TM gap above band 2 of a rectangular photonic crystal of square rods, with plane group pm

Light in the plane of an infinite crystal obeys −∇²E = (2πν)² εE, for the field perpendicular to the plane, where ν is 1 over the vacuum wavelength. The cell is spanned by perpendicular vectors of lengths 1 and 1.25. With centres in fractional coordinates, ε = 12 in a square of side 0.38 (parallel to the axes) centred at (1/2, 1/2); ε = 12 in a square of side 0.3 (parallel to the axes) centred at (0, 0.05); and ε = 1 elsewhere. Bound max ν₂(k) and min ν₃(k) over the Brillouin zone.

Bounds, including that on |k|, are rounded outwards (lower ones down, upper ones up). So are the percentages that bound gap/midgap, which come from the printed bounds on ν.

Wave vectors are listed in the reciprocal basis, so exp(2πi G·r) is periodic for integers G = (h, j), and |G|² = h² + 0.64j². The squares fill f = 0.38²/1.25 ≈ 0.1155 and 0.3²/1.25 ≈ 0.07200 of the cell. So ε has mean 3.063 and Fourier coefficients 11 × Σ f F S, where F is the product of sin x/x at x = π × side × each Cartesian component of G, and S is the mean of exp(−2πi G·r) over the centres. These are the first few, with each entry calculated from unrounded values:

G | G² | F | S | coefficient
(0, 1) | 0.64 | 0.855, 0.908 | −1, 0.951 − 0.309i | −0.402 − 0.222i
(1, 0) | 1 | 0.779, 0.858 | −1, 1 | −0.310
(1, 1) | 1.64 | 0.666, 0.779 | 1, 0.951 − 0.309i | 1.433 − 0.191i
(0, 2) | 2.56 | 0.494, 0.662 | 1, 0.809 − 0.588i | 1.051 − 0.308i
(1, 2) | 3.56 | 0.385, 0.568 | −1, 0.809 − 0.588i | −0.125 − 0.264i
(2, 0) | 4 | 0.287, 0.505 | 1, 1 | 0.764
(2, 1) | 4.64 | 0.245, 0.458 | −1, 0.951 − 0.309i | 0.034 − 0.112i

Write [g] for a function's matrix in the kept plane waves. Ritz's method, with [ε], gives upper bounds. By Cauchy–Schwarz, multiplication by a positive g is at least the operator that is [1/g]⁻¹ on those waves and 0 on the rest. Apply that to g = c − ε, with a constant c > 12. The omitted waves then decouple and see ε = c. So replacing [ε] by c − [1/g]⁻¹ gives lower bounds, so long as each omitted wave has |k + G|² ≥ cν².

For example, at k = (0, 1/2) keep the two waves with |k + G|² = 0.16, the next having 1.16. The better standing wave puts 0.1875 + 0.0418 of its square in the squares, so ν₁² ≤ 0.16/(0.2293×12 + 0.7707×1), or ν₁ ≤ 0.214. For ν = 0.189, c ≈ 32.47, and the replacement's larger eigenvalue is c − 1/(0.2293×0.048852 + 0.7707×0.031776) ≈ 4.452, at most |k|²/ν² ≈ 4.479. So ν₁ ≥ 0.189 there.

Symmetry and time reversal leave 1/4 of the zone, a quadrilateral with corners Γ = (0, 0), Y = (0, 1/2), X = (1/2, 0) and S = (1/2, 1/2). There |k| ≤ 0.6404, so c = (least omitted |G| − 0.6404)²/0.53², rounded down, serves up to ν = 0.53. Where a coarse search puts the edges:

waves | next G² | c | ν₂ at Γ | ν₃ at S | time
15 | 4 | 6.58 | ≤ 0.327, no lower bound | ≤ 0.479, no lower bound | 4 ms
47 | 11.56 | 27.1 | [0.3138, 0.3216] | [0.427, 0.446] | 14 ms
133 | 35.24 | 99.8 | [0.32021, 0.32121] | [0.4409, 0.4432] | 73 ms
353 | 89.96 | 278 | [0.32092, 0.32113] | [0.44232, 0.44277] | 0.9 s

With 353 waves, the symmetry points and corners have:

k | vacuum ν² | ν₂ | ν₃
Γ | 0, 16/25 (×2) | [0.320, 0.322] | [0.487, 0.489]
Y | 4/25 (×2), 29/25 (×4) | [0.230, 0.232] | [0.499, 0.500]
X | 1/4 (×2), 0.89 (×4) | [0.270, 0.271] | [0.479, 0.481]
S | 0.41 (×4) | [0.296, 0.297] | [0.442, 0.443]

The quadratic form is convex in k. So on a triangle, the top Ritz value in the centre's two lowest states is greatest at a corner, and bounds ν₂ from above. Five triangles give ν₂ ≤ 0.3482:

corners | its ν there
Γ, (0, 1/4), (1/4, 1/4) | 0.3370, 0.2986, 0.3058
Γ, X, (1/4, 1/4) | 0.3482, 0.3152, 0.3098
(0, 1/4), Y, (1/4, 1/4) | 0.2955, 0.2407, 0.3130
(1/4, 1/4), Y, S | 0.3096, 0.2467, 0.3360
(1/4, 1/4), X, S | 0.3211, 0.2901, 0.3230

For ν₃, take the lower-bound form, replace it by its tangent in k at the centre, and add a large penalty, of rank two, on its own two lowest states there. The least eigenvalue is then at most ν₃², and concave in k, so it's least at a corner. Five triangles give ν₃ ≥ 0.4095:

corners | its ν there
Γ, Y, (1/4, 1/4) | 0.4610, 0.4821, 0.4645
Γ, X, (1/4, 1/4) | 0.4678, 0.4441, 0.4659
(1/4, 1/4), Y, (1/4, 1/2) | 0.4611, 0.4912, 0.4685
(1/4, 1/4), (1/4, 1/2), S | 0.4671, 0.4658, 0.4171
(1/4, 1/4), X, S | 0.4578, 0.4631, 0.4095

Now bisect the worst cell repeatedly, each half keeping its parent's bound if that is better.

triangles | max ν₂ ≤ | min ν₃ ≥ | gap/midgap ≥ | time
2 + 2 | 0.3709 | 0.3580 | not proved | 0.7 s
5 + 5 | 0.3482 | 0.4095 | 16.1% | 2.2 s
20 + 20 | 0.3219 | 0.4420 | 31.4% | 9.6 s
80 + 80 | 0.3212 | 0.4423 | 31.7% | 39 s

So 0.3212 < ν < 0.4423 has no TM mode. Conversely ν₂ ≥ 0.32092 at Γ and ν₃ ≤ 0.44277 at S, which encloses both edges and limits the ratio to 32.0%. Before rounding, the cutoff's uncertainty in those two levels makes up nearly all of the enclosures' combined width. Those two Ritz states hold 94% and 70% of their electric energy where ε = 12.

TE modes fill this gap: band 1 runs from 0 at Γ to above 0.46 at S.

With 147 waves and other sizes:

side | max ν₂ | min ν₃
0.32, 0.24 | [0.354, 0.357] | [0.504, 0.508]
0.36, 0.28 | [0.330, 0.332] | [0.460, 0.464]
0.4, 0.32 | [0.310, 0.313] | [0.420, 0.424]
0.44, 0.36 | [0.295, 0.297] | [0.385, 0.388]

Raising ε anywhere lowers every frequency, so 0.357 < ν < 0.385 stays free of TM modes even if each side errs independently by up to 0.06.